Three quarks of masses 3/2, 3 and 3 with a Coulomb strength of 0.4

In the 3D continuum (ħ = 1), with no exchange symmetry imposed, H = p₁²/3 + p₂²/6 + p₃²/6 + Σ (rᵢⱼ − 0.4/rᵢⱼ). Bound the lowest energy E at zero total momentum.

Final and intermediate bounds are rounded outwards (lower ones down, upper ones up), with their coefficients rounded in the safe direction. Gaps come from the printed numbers.

1. Sharing the kinetic energy. Each of these momenta is conjugate to its pair's separation, and is squared using p₁ + p₂ + p₃ = 0:
k₁₂ = 0.6p₁ − 0.4p₂, k₁₂² = 0.6p₁² + 0.4p₂² − 0.24p₃²
k₁₃ = 0.6p₁ − 0.4p₃, k₁₃² = 0.6p₁² − 0.24p₂² + 0.4p₃²
k₂₃ = p₂/2 − p₃/2, k₂₃² = −p₁²/4 + p₂²/2 + p₃²/2
The kinetic energy is at least 0.325k₁₂² + 0.325k₁₃² + 0.229k₂₃², term by term:
p₁²: 0.6·0.325 + 0.6·0.325 − (1/4)·0.229 ≤ 1/3
p₂²: 0.4·0.325 − 0.24·0.325 + (1/2)·0.229 ≤ 1/6
p₃²: −0.24·0.325 + 0.4·0.325 + (1/2)·0.229 ≤ 1/6

2. The pairs. H is at least the sum of three pair Hamiltonians, each its ak² plus its potential. If φu > 0 and Q = r(h − ε)(φu)/φ ≥ 0, then h ≥ ε, by Barta's inequality. The polynomial u is the series solution of Q = 0, cut off and rounded down.
As 0.325 ≥ 1/3.08, pairs 12 and 13 are each at least h/3.08, with h = −∇² − 1.232/r + 3.08r.
ε = 3.19, φ = exp(−3.1r): Q = −ru″ − (2 − 6.2r)u′ + (4.968 − 12.8r + 3.08r²)u.
Then u = 1 + 2.48r + 2.48r² + 1.20r³ gives Q ≥ 0.008 + 0.01664r + 0.00864r² + 4.176r³ − 7.722r⁴ + 3.696r⁵ ≥ 0, as 7.722² ≤ 4·4.176·3.696.
As 0.229 ≥ 1/4.37, pair 23 is at least h/4.37, with h = −∇² − 1.748/r + 4.37r.
ε = 3.44, φ = exp(−3.5r): Q = −ru″ − (2 − 7r)u′ + (5.252 − 15.69r + 4.37r²)u.
Then u = 1 + 2.626r + 2.747r² + 1.337r³ gives Q ≥ 0.001752r + 0.009304r² + 3.4741r³ − 8.9732r⁴ + 5.8426r⁵ ≥ 0, as 8.9732² ≤ 4·3.4741·5.8426.
So E ≥ 3.19/3.08 + 3.19/3.08 + 3.44/4.37 ≥ 2.858.

3. A Gaussian. Take ψ = exp(−(2r₁₂² + 2r₁₃² + 3r₂₃²)/2), and read its coefficients as conductances, with Laplacian
L = [4, −2, −2; −2, 5, −3; −2, −3, 5].
With node 3 grounded, its inverse is [5, 2; 2, 4]/16.
The resistances Rᵢⱼ are 5 (12), 5 (13) and 4 (23), over 16. Each component of rᵢⱼ has the variance Rᵢⱼ/2, so ⟨r⟩ = 2√(R/π) and ⟨1/r⟩ = 2/√(πR), while ⟨pᵢ²⟩ = 3Lᵢᵢ/2. The kinetic energy is (3/4)(4/(3/2) + 5/3 + 5/3) = 9/2, Σ⟨1/r⟩ = 2√(16/π)·(1/√5 + 1/√5 + 1/√4) ≥ 6.2937, and Σ⟨r⟩ = 2(√5 + √5 + √4)/√(16π) ≤ 1.8258.

4. The upper bound. Stretching that state by t gives ⟨H⟩ ≤ 9/(2t²) + 1.8258t − 2.5174/t. At t = 1.43, E ≤ 3.052.

Result: 2.858 ≤ E ≤ 3.052. The gap is 8.8% of the trial state's kinetic energy, (9/2)/1.43² ≈ 2.20. Exact pair levels, which guided each ε, would give 2.950, and a basis of Gaussians gives 2.984 (both uncertified).

Second case. With no exchange symmetry imposed, H = p₁²/3 + p₂²/6 + p₃²/6 + Σ (rᵢⱼ − 0.6/rᵢⱼ).

1. Sharing the kinetic energy.
k₁₂ = 5p₁/8 − 3p₂/8, k₁₂² = 5p₁²/8 + 3p₂²/8 − 15p₃²/64
k₁₃ = 5p₁/8 − 3p₃/8, k₁₃² = 5p₁²/8 − 15p₂²/64 + 3p₃²/8
k₂₃ = p₂/2 − p₃/2, k₂₃² = −p₁²/4 + p₂²/2 + p₃²/2
The kinetic energy is at least 0.315k₁₂² + 0.315k₁₃² + 0.244k₂₃², term by term:
p₁²: (5/8)·0.315 + (5/8)·0.315 − (1/4)·0.244 ≤ 1/3
p₂²: (3/8)·0.315 − (15/64)·0.315 + (1/2)·0.244 ≤ 1/6
p₃²: −(15/64)·0.315 + (3/8)·0.315 + (1/2)·0.244 ≤ 1/6

2. The pairs.
As 0.315 ≥ 1/3.18, pairs 12 and 13 are each at least h/3.18, with h = −∇² − 1.908/r + 3.18r.
ε = 2.17, φ = exp(−2.8r): Q = −ru″ − (2 − 5.6r)u′ + (3.692 − 10.01r + 3.18r²)u.
Then u = 1 + 1.846r + 1.190r² gives Q ≥ 0.003032r + 2.4230r² − 6.0417r³ + 3.7842r⁴ ≥ 0, as 6.0417² ≤ 4·2.4230·3.7842.
As 0.244 ≥ 1/4.10, pair 23 is at least h/4.10, with h = −∇² − 2.46/r + 4.10r.
ε = 1.86, φ = exp(−3.2r): Q = −ru″ − (2 − 6.4r)u′ + (3.94 − 12.1r + 4.1r²)u.
Then u = 1 + 1.97r + 1.378r² gives Q ≥ 0.0018r + 3.3307r² − 8.5968r³ + 5.6498r⁴ ≥ 0, as 8.5968² ≤ 4·3.3307·5.6498.
So E ≥ 2.17/3.18 + 2.17/3.18 + 1.86/4.10 ≥ 1.818.

3. A Gaussian. As in the last case.

4. The upper bound. Stretching that state by t gives ⟨H⟩ ≤ 9/(2t²) + 1.8258t − 3.7762/t. At t = 1.3, E ≤ 2.132.

Result: 1.818 ≤ E ≤ 2.132. The gap is 11.8% of the trial state's kinetic energy, (9/2)/1.3² ≈ 2.66. Exact pair levels would give 1.950, and a basis of Gaussians gives 2.009 (both uncertified).